Energy bounds for the spin-½ transverse-field Ising chain with nickel-mean bonds

An infinite chain has spins Sₙ of length ½ (ħ = 1). A bond of type A adds −SˣₙSˣₙ₊₁ to H, and one of type B adds −0.5 SˣₙSˣₙ₊₁. Each site adds −0.5 Sᶻₙ. The letters are those of the infinite word that A → ABBB, B → A generates. Bound the ground-state energy per site, e.

Bounds are rounded outwards (lower ones down, upper ones up). Gaps come from the printed bounds.

The word begins ABBBAAAABBBABBBABBBABBBA. The letter counts transform by [[1, 1], [3, 0]], with leading eigenvalue (1 + √13)/2, so A and B have frequencies (−1 + √13)/6 and (7 − √13)/6. Counting longer words in the substituted ones gives theirs likewise. Share each term equally among the windows of three spins that hold it. H is the sum of the windows' operators, so e is at least the mean of their lowest levels.

bonds | frequency | operator | lowest level
AA | (−5 + 2√13)/9 | −0.5 Sˣ₁Sˣ₂ − 0.5 Sˣ₂Sˣ₃ − (1/6) Sᶻ₁ − (1/6) Sᶻ₂ − (1/6) Sᶻ₃ | −0.3395
AB | (7 − √13)/18 | −0.5 Sˣ₁Sˣ₂ − 0.25 Sˣ₂Sˣ₃ − (1/6) Sᶻ₁ − (1/6) Sᶻ₂ − (1/6) Sᶻ₃ | −0.3051
BA | (7 − √13)/18 | −0.25 Sˣ₁Sˣ₂ − 0.5 Sˣ₂Sˣ₃ − (1/6) Sᶻ₁ − (1/6) Sᶻ₂ − (1/6) Sᶻ₃ | −0.3051
BB | (7 − √13)/9 | −0.25 Sˣ₁Sˣ₂ − 0.25 Sˣ₂Sˣ₃ − (1/6) Sᶻ₁ − (1/6) Sᶻ₂ − (1/6) Sᶻ₃ | −0.2733

So e ≥ −0.3016.

From above, cut the chain into blocks in symmetrized ground states, so that cut bonds average to zero. For example, open blocks have ground energies −0.559 for A, −0.515 for B, −1.190 for AAA, −1.141 for AAB, −1.092 for ABB, −1.093 for BAB and −1.047 for BBB. Optimized cuts give e ≤ −0.269 for blocks of up to 2 spins, −0.2780 for 4, −0.2834 for 6, −0.2844 for 8, −0.2850 for 10, −0.2852 for 12 and −0.2857 for 14. With up to six, the main blocks are AAAAB (30% of the spins), BAB (22%) and BAAAA (19%). After 8 substitutions A and B become blocks of 1159 and 508 spins that tile the chain with the frequencies of A and B. On them, matrix-product states of bond dimension 16 have energies of at most −332.86 and −145.61, so the mean energy over the mean length gives e ≤ −0.28699.

In the optimized lower bounds below, each window may pass to the next any operator on their common spins, which can beat the shares printed above. A gap is the distance to −0.28699, as a fraction of |e| ≈ 0.28699.

spins | words | equal shares | gap | optimized | gap | time
3 | 4 | −0.3016 | 5.1% | −0.2957 | 3.0% | 0.07 s
4 | 7 | −0.298 | 3.8% | −0.2908 | 1.3% | 0.1 s
5 | 9 | −0.2952 | 2.9% | −0.2887 | 0.60% | 0.3 s
6 | 10 | −0.2937 | 2.3% | −0.28772 | 0.25% | 3 s

Hence −0.28772 ≤ e ≤ −0.28699. The lower bound comes from the optimized windows of six spins in this table, by a separate certificate that is not printed.